Choosing moments to bound the energy of a six-site cluster with nine bonds in the Hubbard model

The six sites have one orbital each, and the nine bonds are 1–2–3–4, 1–3, 1–4, 1–6, 2–4, 2–5 and 3–5. The Hamiltonian is H = −t Σ hᵢⱼ + U Σ nᵢ↑nᵢ↓, where hᵢⱼ = Σσ (c†ᵢσ cⱼσ + h.c.) hops along a bond. Here t = −1 and U = 4, so energies are in units of |t|.

E₀ is the lowest energy of this finite lattice model with six electrons. Which of 10 families of constraints raise a lower bound on it most?

Bounds are rounded outwards (lower ones down, upper ones up, after a tiny safety margin that can shift even round values). Unless stated otherwise, gaps and percentages come from the printed numbers.

The one-electron levels are −1.798, −1.328, −1, 0, 0.742 and 3.384, so six free electrons close a shell below a gap of 1.000, at a total of −8.25. With the interaction, the best determinant found, which breaks spin symmetry with |n↑ − n↓| up to 0.85, gives E₀ ≤ −2.9791, and a Lanczos vector of spin 0 over 400 determinants gives E₀ ≤ −3.6161. Their difference, 0.6370, serves as the correlation energy.

A ground state makes the matrix ⟨A†B⟩ positive semidefinite for A, B in any list of operators, and has ⟨A†(Σnᵢ − 6)⟩ = 0, so the least ⟨H⟩ under these conditions is a lower bound. The first list has 1, cᵢσ, nᵢ, nᵢ↑nᵢ↓, cᵢ↑cᵢ↓, the spins Sᵢ and their adjoints. Averaging over spin rotations and the symmetry (2↔3) leaves 86 unknown moments, and the bound is −7.4144. No state has the optimal moments found. They make site 1 empty, single and double with probabilities p₀ = 0.000, p₁ = 1.000 and p₂ = 0.000, for which Cauchy–Schwarz limits √(⟨h₁₂⟩² + ⟨h₁₃⟩² + ⟨h₁₄⟩² + ⟨h₁₆⟩²) to √(8p₁)(√p₀ + √p₂) = 0.00, yet they have √(0.425² + 0.425² + 0.894² + 1.565²) = 1.90.

At site 4 the equations of motion are
  [c₄↑, H] = c₁↑ + c₂↑ + c₃↑ + 4n₄↓c₄↑,
  [n₄↓c₄↑, H] = 4n₄↓c₄↑ + (n₄↓c₁↑ − S⁻₄c₁↓ + c†₁↓c₄↑c₄↓) + (n₄↓c₂↑ − S⁻₄c₂↓ + c†₂↓c₄↑c₄↓) + (n₄↓c₃↑ − S⁻₄c₃↓ + c†₃↓c₄↑c₄↓).
They suggest some of these 10 candidates, each taken together with adjoints, spin-rotated images and i ↔ j:
- Hubbard operators: nᵢ↓cᵢ↑ on the 6 sites
- bond hops: c†ᵢσ cⱼσ′ on the 9 bonds
- spin-dressed electrons: Sᶻᵢcⱼ↑ + S⁻ᵢcⱼ↓ on the 9 bonds
- charge-dressed electrons: nᵢcⱼ↑ on the 9 bonds
- spin twists: Sᵢ×Sⱼ on the 9 bonds
- distant spin dressings: Sᶻᵢcₖ↑ + S⁻ᵢcₖ↓ on the 5 pairs i, k two bonds apart
- distant pairs: cᵢσ cₖσ′ on the 5 pairs i, k two bonds apart
- three-site operators: the spin-½ parts of c†cc, one factor per site, on the 12 connected triples
- three-site density matrices: ρ ⪰ 0 on the 12 connected triples
- stationarity conditions: ⟨[H, A†B]⟩ = 0, true of any eigenstate, for A and B of the form cᵢ↑ or nᵢ↓cᵢ↑

Each round tries every candidate left. The table gives the share of the remaining gap that it closes, and the best is kept. A row ends when its family is kept. We stop after six rounds. Figures for sets whose bounds aren't printed use unrounded values.

candidate | round 1 | round 2 | round 3 | round 4 | round 5 | round 6
Hubbard operators | 73% | 15% | 33%
bond hops | 80%
spin-dressed electrons | 0% | 21% | 31% | 54%
charge-dressed electrons | 57% | 5% | 0% | 6% | 19% | 57%
spin twists | 0% | 0.5% | 8% | 7% | 2% | 1%
distant spin dressings | 0% | 0% | 0% | 12% | 28% | 36%
distant pairs | 7% | 1% | 1% | 0.3% | 0% | 0%
three-site operators | 0% | 10% | 1% | 15% | 49%
three-site density matrices | 69% | 42%
stationarity conditions | 0% | 0.3% | 16% | 9% | 7% | 9%

round | added | moments | largest block | seconds for the kept set | E₀ ≥ | gap/correlation energy
1 | bond hops | 207 | 21 | 0.07 | −4.3603 | 117%
2 | three-site density matrices | 619 | 21 | 0.4 | −4.0505 | 68%
3 | Hubbard operators | 622 | 21 | 0.4 | −3.9074 | 46%
4 | spin-dressed electrons | 668 | 21 | 0.4 | −3.7512 | 21%
5 | three-site operators | 1299 | 60 | 3.3 | −3.6855 | 11%
6 | charge-dressed electrons | 1369 | 71 | 3.5 | −3.6457 | 4.6%

The spin-dressed electrons work together with the bond hops: they raise the bound by under 0.001 in round 1, but by 0.153 in round 2. Once the bond hops are in, the gain from Hubbard operators falls from 2.775 to 0.114. Leaving one family out of the final set multiplies its gap by 1.03 (bond hops), 1.49 (three-site density matrices), 2.9 (Hubbard operators), 5.6 (spin-dressed electrons), 3.7 (three-site operators) and 2.3 (charge-dressed electrons).

Here are some uncertified moments of the optima found, beside the symmetry-averaged trial state's. Some spin correlations are left out.

moment | round 1 | round 2 | round 6 | trial state
⟨n₁⟩ | 1.015 | 1.011 | 1.004 | 1.003
⟨n₂⟩ | 1.015 | 1.009 | 0.980 | 0.962
⟨n₄⟩ | 1.015 | 1.040 | 1.062 | 1.083
⟨n₅⟩ | 1.002 | 0.981 | 1.006 | 1.019
⟨n₆⟩ | 0.938 | 0.950 | 0.968 | 0.970
⟨n₁↑n₁↓⟩ | 0.111 | 0.121 | 0.120 | 0.119
⟨n₂↑n₂↓⟩ | 0.085 | 0.095 | 0.081 | 0.067
⟨n₄↑n₄↓⟩ | 0.087 | 0.106 | 0.125 | 0.140
⟨n₅↑n₅↓⟩ | 0.099 | 0.087 | 0.088 | 0.094
⟨n₆↑n₆↓⟩ | 0.048 | 0.059 | 0.063 | 0.066
⟨h₁₂⟩ | −0.530 | −0.480 | −0.409 | −0.379
⟨h₁₄⟩ | −0.662 | −0.717 | −0.600 | −0.569
⟨h₁₆⟩ | −1.221 | −1.238 | −1.275 | −1.318
⟨h₂₃⟩ | −0.355 | −0.315 | −0.188 | −0.076
⟨h₂₄⟩ | −0.635 | −0.644 | −0.671 | −0.720
⟨S₁·S₂⟩ | – | −0.047 | −0.014 | 0.008
⟨S₁·S₄⟩ | – | −0.164 | −0.110 | −0.092
⟨S₁·S₆⟩ | – | −0.474 | −0.498 | −0.521
⟨S₂·S₃⟩ | – | 0.054 | 0.115 | 0.168

The mean occupations per one-electron orbital, each rounded on its own, are:

level | round 1 | round 2 | round 6 | trial state
−1.798 | 1.925 | 1.888 | 1.788 | 1.788
−1.328 | 1.739 | 1.703 | 1.718 | 1.744
−1.000 | 1.193 | 1.166 | 1.074 | 1.000
0.000 | 0.815 | 0.918 | 0.968 | 1.011
0.742 | 0.215 | 0.215 | 0.315 | 0.318
3.384 | 0.114 | 0.109 | 0.136 | 0.139

With the multipliers checked in interval arithmetic, the families kept give −3.6457 ≤ E₀ ≤ −3.6161. For other values of U, here is the bracket with the first list and Hubbard operators, and the share of it that one more family closes.

U | −8 | −2 | 1 | 2 | 8 | 16
E₀ ≤ | −26.698 | −12.055 | −6.661 | −5.308 | −2.185 | −1.177
E₀ ≥ | −27.386 | −12.225 | −6.756 | −5.812 | −3.301 | −2.020
bond hops | 24% | 26% | 47% | 41% | 41% | 42%
spin-dressed electrons | 22% | 61% | 83% | 76% | 86% | 91%
charge-dressed electrons | 71% | 68% | 64% | 30% | 22% | 19%
spin twists | 0% | 0% | 0% | 0% | 0% | 0%
distant spin dressings | 1% | 16% | 46% | 24% | 12% | 7%
distant pairs | 0% | 0% | 0% | 0% | 0% | 0%
three-site operators | 15% | 59% | 58% | 27% | 13% | 9%
three-site density matrices | 71% | 63% | 69% | 71% | 64% | 71%
stationarity conditions | 2% | 1% | 1% | 0.2% | 0% | 0%